Band bottom of a rectangular array of quantum dots with plane group pg

A particle in the infinite continuum has H = −∇²/(4π²) + V. The cell is spanned by perpendicular vectors of lengths 1 and 0.8. With centres in fractional coordinates, V = −4 in discs of radius 0.16 centred at (0.2, 0.7) and (0.8, 0.2); V = −4 in discs of radius 0.11 centred at (0.45, 0.05) and (0.55, 0.55); and V = 0 elsewhere. Bound its least energy E₀.

Bounds are rounded outwards (lower ones down, upper ones up), and each term in a sum's upper bound is rounded up. Percentage widths come from the printed numbers.

The discs fill f = 2×π×0.16²/0.8 ≈ 0.20106 and 2×π×0.11²/0.8 ≈ 0.09503 of the cell. So ⟨V⟩ ≈ −1.1844, its variance is σ² ≈ 3.335, and −4 ≤ E₀ ≤ −1.184. Wave vectors are listed in the reciprocal basis, so exp(2πi G·r) is periodic for integers G = (h, j), and |G|² = h² + 1.5625j². The ground state is periodic, and every wave but the constant has kinetic energy t = |G|² ≥ 1. Temple's bound fails, since 1 − 4 doesn't exceed ⟨V⟩. Capping all those t at 1 lowers H to 1 + V minus the projector on the constant. So E is a lower bound if 1 + V − E is positive, with harmonic mean at least 1. At E = −3.354 that mean is 1/(0.20106/0.354 + 0.09503/0.354 + 0.70391/4.354) ≈ 1.0019.

The Fourier coefficients are V(G) = Σ V f F S, where F = 2J₁(x)/x at x = 2π|G| × radius, and S is the mean of exp(−2πi G·r) over the centres. Let w sum |V(G)|² over a set of equivalent G, so that by Parseval the w total σ². Among the first shells, it vanishes for (0, 1). Off the constant, H ≥ t − 4, so by the Schur complement any E below −3 with Σ w/(t − 4 − E) ≤ ⟨V⟩ − E is a lower bound. Try E = −3.033, with F and w calculated from unrounded values:

G | count | t | x | F | S | w | w/(t − 0.967) ≤
(1, 0) | 2 | 1 | 1.01, 0.69 | 0.879, 0.941 | 0.309, −0.951 | 0.0297395 | 0.9012
(1, 1) | 4 | 2.5625 | 1.61, 1.11 | 0.709, 0.855 | 0.905 + 0.294i, −0.095 − 0.294i | 0.9618 | 0.6029
(2, 0) | 2 | 4 | 2.01, 1.38 | 0.573, 0.779 | −0.809, 0.809 | 0.0354 | 0.0117
(2, 1) | 4 | 5.5625 | 2.37, 1.63 | 0.444, 0.703 | 0.559 + 0.182i, 0.182 + 0.559i | 0.42965 | 0.0935
(0, 2) | 2 | 6.25 | 2.51, 1.73 | 0.393, 0.670 | −0.809 − 0.588i, 0.809 − 0.588i | 0.2301 | 0.0436
(1, 2) | 4 | 7.25 | 2.71, 1.86 | 0.325, 0.625 | −0.25 − 0.182i, −0.769 + 0.559i | 0.2755 | 0.0439
(3, 0) | 2 | 9 | 3.02, 2.07 | 0.221, 0.551 | −0.809, −0.588 | 0.1423 | 0.0178

The remaining 1.2305, or 37% of σ², has t ≥ 10.25 and adds at most 0.1326. The total, 1.8472, is under ⟨V⟩ − E ≥ 1.8486, so E₀ ≥ −3.033, which beats −3.354.

Now keep all waves below t = Λ, and write [g] for a function's matrix in them. Schur's bound subtracts ([V²] − [V]²)/(Λ − 4 − E) from [V]. Capping the kinetic energy at Λ replaces [V] by [1/(Λ + V − E)]⁻¹ − Λ + E, since a positive g is at least [1/g]⁻¹. Either way, E is a lower bound if t plus that matrix has no eigenvalue below E.

waves | Λ | Ritz (upper) | Schur | capped | width/(⟨V⟩ − E₀) | time
1 | 1 | −1.18 | −4.14 | −3.36 | 298% | 8 ms
9 | 4 | −1.57 | −2.78 | −2.33 | 104% | 10 ms
23 | 10.25 | −1.84 | −2.04 | −2.00 | 22% | 12 ms
71 | 29 | −1.906 | −1.935 | −1.933 | 3.7% | 29 ms
199 | 80.6 | −1.9148 | −1.9203 | −1.9201 | 0.72% | 0.2 s
603 | 239 | −1.9162 | −1.9173 | −1.9173 | 0.15% | 3.6 s

So −1.9173 ≤ E₀ ≤ −1.9162. The table's percentages take ⟨V⟩ − E₀ as 0.7318. From 71 waves on, the width falls about as Λ^−1.5. The Ritz state has kinetic energy 0.75, and 59% and 7.9% of its weight in the two sets of discs, which fill 20% and 9.5%.

Second-order perturbation theory has Σw/t ≈ 0.0297 + 0.3753 + 0.0089 + 0.0772 + 0.0368 + 0.0380 + 0.0158, plus at most 0.1201. Its energy, in [−1.887, −1.766], is provably too high.

At other strengths:

V scaled by | ⟨V⟩ | capped, one wave | E₀ from 199 waves
−1 | 1.184 | 0.249 | [0.7148, 0.7174]
0.25 | −0.296 | −0.545 | [−0.3383, −0.3379]
1 | −1.184 | −3.354 | [−1.9201, −1.9148]
4 | −4.738 | −15.310 | [−12.426, −12.385]